The Neumann gap of a polyomino of 15 squares

· · · · · A ·
· · · · B C D
· · · E F · ·
G H I J · · ·
K · · L · · ·
M · · N O · ·

With ∂ψ/∂n = 0 on the boundary of these 15 unit squares, the continuum −∇² has λ₁ = 0. Bound λ₂. Does the Payne–Weinberger bound for convex regions survive?

Bounds are rounded outwards (lower ones down, upper ones up). Widths and ratios come from the printed bounds.

Let m be the mean of ψ on a square. Over adjacent pairs, Σ(m − m′)² ≤ ∫|∇ψ|², and the variance within the squares is at most ∫|∇ψ|²/π². Adding the variances between and within them gives 1/λ₂ ≤ 1/a + 1/π², where a is the gap of the squares' graph Laplacian.

The graph is a tree. Join every pair of squares by its path. By Cauchy–Schwarz, 15/a is at most the largest total length of the paths through one link.

link | smaller side | sizes | each side's summed distances to it | total length
EJ | ABCDEF | 6, 9 | 14, 21 | 6×9 + 9×14 + 6×21 = 306
EF | ABCDF | 5, 10 | 9, 30 | 5×10 + 10×9 + 5×30 = 290
IJ | GHIKM | 5, 10 | 10, 26 | 5×10 + 10×10 + 5×26 = 280
BF | ABCD | 4, 11 | 5, 40 | 4×11 + 11×5 + 4×40 = 259
HI | GHKM | 4, 11 | 6, 36 | 4×11 + 11×6 + 4×36 = 254
BC | ACD | 3, 12 | 2, 51 | 3×12 + 12×2 + 3×51 = 213
GH | GKM | 3, 12 | 3, 47 | 3×12 + 12×3 + 3×47 = 213
JL | LNO | 3, 12 | 3, 35 | 3×12 + 12×3 + 3×35 = 177
GK | KM | 2, 13 | 1, 59 | 2×13 + 13×1 + 2×59 = 157
LN | NO | 2, 13 | 1, 47 | 2×13 + 13×1 + 2×47 = 133
KM | M | 1, 14 | 0, 72 | 14 + 72 = 86
AC | A | 1, 14 | 0, 64 | 14 + 64 = 78
CD | D | 1, 14 | 0, 64 | 14 + 64 = 78
NO | O | 1, 14 | 0, 60 | 14 + 60 = 74

So a ≥ 5/102 and λ₂ ≥ 0.0487. The Laplacian has the diagonal (1, 2, 3, 1, 2, 2, 2, 2, 2, 3, 2, 2, 1, 2, 1). With 0.0695 taken off it, the pivots are 0.931, 1.93, 1.34, 0.183, 1.93, −0.125, 1.93, 1.41, 1.22, 3.74, 1.09, 1.66, 0.0085, 1.09, 0.016. Only F's is negative, so a > 0.0695 and λ₂ ≥ 0.0690. From above, try a bilinear ψ with these corner values:

  ·   ·   ·   ·   · −18 −18   ·
  ·   ·   ·   · −14 −16 −18 −19
  ·   ·   ·  −6 −10 −14 −18 −19
 19  16   9  −1  −6 −10   ·   ·
 20  18   9   2   0   ·   ·   ·
 23  23   ·   1   1   1   ·   ·
 24  24   ·   1   1   1   ·   ·

Summed from A to O, ∫|∇ψ|² = (16 + 112 + 64 + 6 + 244 + 192 + 52 + 394 + 456 + 204 + 106 + 10 + 6 + 0 + 0)/6 = 931/3, ∫ψ² = (11032 + 6616 + 9832 + 12324 + 1312 + 3696 + 12016 + 6280 + 1038 + 156 + 15928 + 40 + 19884 + 36 + 36)/36 = 50113/18 and ∫ψ = 1/2. Without its mean, ψ gives λ₂ ≤ 0.112. On triangles of diameter h, Crouzeix–Raviart elements with Liu's correction, and conforming linear ones, give these lower and upper bounds:

h | edges | lower | upper | width/upper | time
1 | 106 | 0.083 | 0.112 | 26% | 20 ms
1/2 | 392 | 0.090 | 0.102 | 12% | 20 ms
1/4 | 1504 | 0.0930 | 0.0976 | 4.7% | 30 ms
1/8 | 5888 | 0.0943 | 0.0961 | 1.9% | 0.2 s (also bounding λ₃ to λ₆)

The farthest corners are 7 apart across and 5 in height. For a convex region, Payne and Weinberger would give λ₂ ≥ π²/74 = 0.133. Here that is false: it is 1.38 times the upper bound 0.0961, and the bilinear trial state already refutes it.